Casimir bounds for Ni₅Mn₄ as a 9-site fragment of the face-centred cubic lattice

Sites 1, 4, 7, 9 are Mn²⁺ (s = 5/2); sites 2, 3, 5, 6, 8 are Ni²⁺ (s = 1). H = Σ J Sᵢ·Sⱼ over 15 bonds (model values, cm⁻¹):
J = 12 on 1–2, 1–3, 1–5, 1–6, 2–4, 2–7, 3–7, 5–7, 5–9, 6–7
J = 8 on 2–5, 3–6, 3–8, 6–8
J = 1 on 1–7
Bound E₀, the lowest of its 314,928 energies, by splitting H into solvable pieces.

Bounds, including those in the coupled state's steps, are rounded outwards (lower ones down, upper ones up). Gaps, the slack and its shares come from the printed numbers.

If H is a sum of pieces, E₀ is at least the sum of their lowest eigenvalues. S(A) sums the spins on the sites A, so S(A)² = Σ s(s+1) + 2Σ Sᵢ·Sⱼ. Two such spins of sizes a and b, coupled to c (written a ⊗ b → c), have S(A)·S(B) = [c(c+1) − a(a+1) − b(b+1)]/2. Images are under the 8 symmetries generated by (2 5)(4 9), (3 6) and (1 7).

Minimizing each bond, E₀ ≥ −10×12×1×(5/2 + 1) − (5/2)×(5/2 + 1) − 4×8×1×(1 + 1) = −492.75. That would need S₁·S(2,3,5,6,7) = −4×3.5 − 8.75 = −22.75, below its minimum −18.75.

A star is a site with some of its neighbours. A linear program shares the couplings among stars:
  4 S₂·S(1,4,5,7) ≥ −4×1×(17/2 + 1) = −38; likewise S₅·S(1,2,7,9)
  0.5 S₃·S(1,6,7,8) ≥ −0.5×1×(7 + 1) = −4; likewise S₆·S(1,3,7,8)
  0.5 S₁·S(3,6,7) ≥ −0.5×(5/2)×(9/2 + 1) = −6.875; likewise S₇·S(1,3,6)
  8 S₂·S(1,4,7) ≥ −8×1×(15/2 + 1) = −68; likewise S₅·S(1,7,9)
  3.5 S₃·S(1,6,7) ≥ −3.5×1×(6 + 1) = −24.5; likewise S₆·S(1,3,7)
  7.5 S₃·S(1,7,8) ≥ −7.5×1×(6 + 1) = −52.5; likewise S₆·S(1,7,8)
Pairs in several pieces get their full J: 8 + 4 = 12 on 1–2, 2–4; 7.5 + 3.5 + 2×0.5 = 12 on 1–3; 2×0.5 = 1 on 1–7; 2×4 = 8 on 2–5; 2×3.5 + 2×0.5 = 8 on 3–6; 7.5 + 0.5 = 8 on 3–8 (and pairs equivalent by symmetry). So E₀ ≥ −2×38 − 2×4 − 2×6.875 − 2×68 − 2×24.5 − 2×52.5 = −387.75. No weights do better: ⟨Sᵢ·Sⱼ⟩ = −2.5 on 1–2, 1–5, 2–7, 5–7; −3 on 1–3, 1–6, 3–7, 6–7; −7.75 on 1–7; −3.5 on 2–4, 5–9; −1 on 2–5, 3–6, 3–8, 6–8 obeys all such inequalities at this energy. But it makes S(1,3,6,7)² = 21.5 + 2×(−4×3 − 7.75 − 1) = −20, below its minimum 0.

Adding triangles and tetrahedra:
  4 S₂·S(1,4,5,7) ≥ −4×1×(17/2 + 1) = −38; likewise S₅·S(1,2,7,9)
  (1/2) S(1,3,6,7)² ≥ 0
  8 S₂·S(1,4,7) ≥ −8×1×(15/2 + 1) = −68; likewise S₅·S(1,7,9)
  (23/3) S₃·S(1,7,8) ≥ −(23/3)×1×(6 + 1) = −161/3; likewise S₆·S(1,7,8)
  (5/3) S(1,3,6)² ≥ (5/3)×(1/2)×(3/2) = 5/4; likewise S(3,6,7)²
  (1/6) S(3,6,8)² ≥ 0
Pairs in several pieces get their full J: 8 + 4 = 12 on 1–2, 2–4; 23/3 + 10/3 + 1 = 12 on 1–3; 2×4 = 8 on 2–5; 2×10/3 + 1 + 1/3 = 8 on 3–6; 23/3 + 1/3 = 8 on 3–8 (and pairs equivalent by symmetry). Subtract the squares' s(s+1) terms, (49/6)×2 + (13/3)×(35/4) = 217/4. So E₀ ≥ −2×38 − 2×68 − 2×161/3 + 2×5/4 − 217/4 = −4453/12. Bicliques such as S(1,7)·S(2,3,5,6) gain nothing.

S(A)², S(B)² and S(A)·S(B) commute, so mixed pieces are solvable too, bonded or not:
  4.5 S₂·S(1,3,4,6,7) + 0.35 S(1,3,4,6,7)² is least at 1 ⊗ 11/2 → 9/2: 4.5×(−6.5) + 0.35×35.75 = −16.7375 [2 images]
  −1.2 S(4,9)·S(1,3,6,7) + 0.25 S(4,9)² + 0.75 S(1,3,6,7)² is least at 5 ⊗ 4 → 9: −1.2×20 + 0.25×30 + 0.75×20 = −1.5
  3.75 S₂·S(1,3,4,7) + 0.25 S(1,3,4,7)² is least at 1 ⊗ 15/2 → 13/2: 3.75×(−8.5) + 0.25×63.75 = −15.9375 [4 images]
  8 S(3,6)·S(1,7,8) + 2.55 S(3,6)² is least at 2 ⊗ 6 → 4: 8×(−14) + 2.55×6 = −96.7
  −0.25 S(1,4,7,9)² ≥ −0.25×10×11 = −27.5
  0.1 S₃·S(1,7) − 0.85 S(1,7)² is least at 1 ⊗ 5 → 4: 0.1×(−6) − 0.85×30 = −26.1 [2 images]
  −8.25 S₃·S(2,5) + 2 S(2,5)² is least at 1 ⊗ 2 → 3: −8.25×2 + 2×6 = −4.5 [2 images]
Pairs in several pieces get their full J: 4.5 + 2×3.75 = 12 on 1–2, 2–4; 8 + 1.5 + 2×0.7 + 2×0.5 + 0.1 = 12 on 1–3; 0.7 + 2×0.5 − 0.5 − 1.2 = 0 on 1–4; 1.5 + 2×0.7 + 4×0.5 − 0.5 − 2×1.7 = 1 on 1–7; 4.5 + 3.75 − 8.25 = 0 on 2–3; 2×4 = 8 on 2–5; 0.7 + 0.5 − 1.2 = 0 on 3–4; 5.1 + 1.5 + 2×0.7 = 8 on 3–6; 0.5 − 0.5 = 0 on 4–9 (and pairs equivalent by symmetry). Subtract the squares' s(s+1) terms, 17×2 + 2.7×8.75 = 57.625. So E₀ ≥ −2×16.7375 − 1.5 − 4×15.9375 − 96.7 − 27.5 − 2×26.1 − 2×4.5 − 57.625 = −341.75.

Any state's mean energy bounds E₀ from above. A collinear state with 2, 3, 5, 6 down frustrates 1–7, 2–5, 3–6 and gives −10×30 − 2×8 + 6.25 + 2×8 = −293.75. In a coupled state Sᵢ acts as gᵢS(A) (projection theorem), with g = 1 at first. Joining A to B adds the energy K times the product S(A)·S(B), where K = Σ J gᵢgⱼ over the bonds between them:
  Align S(1,7,8) to 6: g = 1/6 for s = 1 and 5/12 for s = 5/2, inner bonds 1×6.25 = 6.25.
  Align S(3,6) to 2: g = 1/2, inner bonds 8×1 = 8.
  S(1,7,8) with S(3,6), 6 ⊗ 2 → 4: product (20 − 42 − 6)/2 = −14, K = 4×12×(5/12)×(1/2) + 2×8×(1/6)×(1/2) = 34/3, energy −476/3; g scales by (42 − 14)/20 = 7/5 and −2/5.
  S(1,3,6,7,8) with S₉, 4 ⊗ 5/2 → 13/2: product (48.75 − 20 − 8.75)/2 = 10, K = 0, energy 0; g scales by (20 + 10)/48.75 = 8/13 and 5/13.
  S(1,3,6,7,8,9) with S₅, 13/2 ⊗ 1 → 11/2: product (35.75 − 48.75 − 2)/2 = −7.5, K = 2×12×(14/39) + 12×(5/13) = 172/13, energy −1290/13; g scales by (48.75 − 7.5)/35.75 = 15/13 and −2/13.
  S(1,3,5…9) with S₄, 11/2 ⊗ 5/2 → 8: product (72 − 35.75 − 8.75)/2 = 13.75, K = 0, energy 0; g scales by (35.75 + 13.75)/72 = 11/16 and 5/16.
  S(1,3…9) with S₂, 8 ⊗ 1 → 7: product (56 − 72 − 2)/2 = −9, K = 2×12×(385/1352) + 12×(5/16) + 8×(−11/104) = 6583/676, energy < −87.643.
So E₀ ≤ 6.25 + 8 − 476/3 − 1290/13 − 87.643 < −331.29, with S = 7.

method | certified E₀ | relative gap to −337.45
15 bonds | ≥ −492.75 | 46%
+ 97 stars | ≥ −387.75 | 15%
+ 11 triangles and tetrahedra | ≥ −371.09 | 10%
+ 18 bicliques | ≥ −371.09 | 10%
13 pieces as above | ≥ −341.75 | 1.3%
SDP, ⟨O†O⟩ ≥ 0 for O linear in the spins (15 moments, <0.1 s) | ≥ −493.25 | 46%
SDP, O quadratic (198 moments, 0.1 s) | ≥ −337.74 | 0.086%
collinear | ≤ −293.75 | 13%
coupled | ≤ −331.29 | 1.8%
matrix-product state (41 multiplets kept, S = 7, 1 s) | ≤ −337.45 | 0

Uncertified ⟨Sᵢ·Sⱼ⟩, averaged over images, in the matrix-product state (coupled state in brackets): −2.75 (−2.63) on 1–2, −2.92 (−2.92) on 1–3, 6.25 (6.25) on 1–7, −2.87 (−2.85) on 2–4, 0.90 (0.95) on 2–5, 1.00 (1.00) on 3–6, −1.11 (−1.17) on 3–8. The last split's slack, −337.45 + 341.75 = 4.3, divides among its pieces by how far their means in that state (from unrounded correlations) exceed their minima:
piece | mean | minimum | share with images
−8.25 S₃·S(2,5) + 2 S(2,5)² | −3.98 | −4.5 | 24%
−0.25 S(1,4,7,9)² | −26.58 | −27.5 | 21%
8 S(3,6)·S(1,7,8) + 2.55 S(3,6)² | −95.85 | −96.7 | 20%
−1.2 S(4,9)·S(1,3,6,7) + 0.25 S(4,9)² + 0.75 S(1,3,6,7)² | −0.72 | −1.5 | 18%
3.75 S₂·S(1,3,4,7) + 0.25 S(1,3,4,7)² | −15.845 | −15.9375 | 9%
4.5 S₂·S(1,3,4,6,7) + 0.35 S(1,3,4,6,7)² | −16.58 | −16.7375 | 7%
0.1 S₃·S(1,7) − 0.85 S(1,7)² | −26.084 | −26.1 | 1%